20 electrons in a two-dimensional parabolic dot

N = 20 electrons have H = Σ½(pᵢ² + rᵢ²) + ΣV(rᵢⱼ) on ℝ², in oscillator units, with V = 4/r for each of 190 pair distances r. The ratio of the oscillator length to the effective Bohr radius is thus 4. E is the ground-state energy.

Bounds are rounded outwards (lower ones down, upper ones up), and the constants in the tangent bound in the safe direction. Gaps come from the printed numbers.

Filling shells gives 2 × 1 + 4 × 2 + 6 × 3 + 8 × 4 = 60 for V = 0, of which 59 is internal. Keeping fractions x of the internal kinetic energy and y of the trap leaves 59√(xy).

Tangent: convexity in r² gives 1/r ≥ 3/(2 × 4.45) − r²/(2 × 4.45³). Over 190 pairs that uses 20 × 4/4.45³ ≤ 0.907842 of the trap, so E ≥ 1 + 59√0.092158 + 1140/4.45, at least 275.09.

Pairs: give them 0.7 of the kinetic energy and 0.97 of the trap, as 1.4p²/20 + 0.97r²/40 + 4/r each. Its levels are certified to be at least 1.4495 if even and 1.4533 if odd, and the Young diagram [2¹⁰] allows the most even pairs, (190 − 80)/2 = 55. So E ≥ 1 + 59√(0.3 × 0.03) + 55 × 1.4495 + 135 × 1.4533 ≥ 282.51. Giving them everything, as Hall and Post do, yields 282.70, which is better.

Onsager: centre a countercharge 20 on the centre of mass, ρ = 0, with surface density ∝ √(5.9² − ρ²). In the plane its potential is at least 15π(1 − ρ²/69.62)/5.9, and its self-energy is 120π/5.9. Spreading each electron on a sphere of radius 5.9/√60 costs at most √60/5.9. As field energy is positive, ΣV + 0.91779 × ½Σρᵢ² ≥ 4 × (95.845 − 26.258) up to rounding, so E ≥ 1 + 59√0.08221 + 278.348, at least 296.26.

From above, take the closed-shell determinant at internal frequency Ω. By relative quanta q, with 1/r in units of √(πΩ/2):
q | pairs | ⟨1/r⟩ | product
0 | 325/16 | 1 | 20.313
1 | 555/8 | 1/2 | 34.688
2 | 345/16 | 1/2 | 10.781
3 | 195/4 | 3/8 | 18.281
4 | 175/16 | 3/8 | 4.102
5 | 135/8 | 5/16 | 5.273
6 | 35/16 | 5/16 | 0.684
The sum is 94.122, so the energy is 1 + 29.5(Ω + 1/Ω) + 471.858√Ω, and Ω = 0.24 gives E ≤ 362.16.

Relative to the shift 362.16 − 60, the gaps are 29% for the tangent, 26% for pairs and 22% for Onsager, so 296.26 ≤ E ≤ 362.16.

For other N:
N | free | tangent point | tangent bound | radius | Onsager | Ω | upper
10 | 22 | 3.6 | 83.93 | 4.8 | 81.23 | 0.28 | 109.24
19 | 56 | 4.4 | 252.24 | 5.8 | 269.80 | 0.24 | 331.85
21 | 65 | 4.55 | 298.97 | 6 | 324.02 | 0.24 | 394.15
40 | 170 | 5.6 | 887.10 | 7.35 | 1031.52 | 0.21 | 1184.20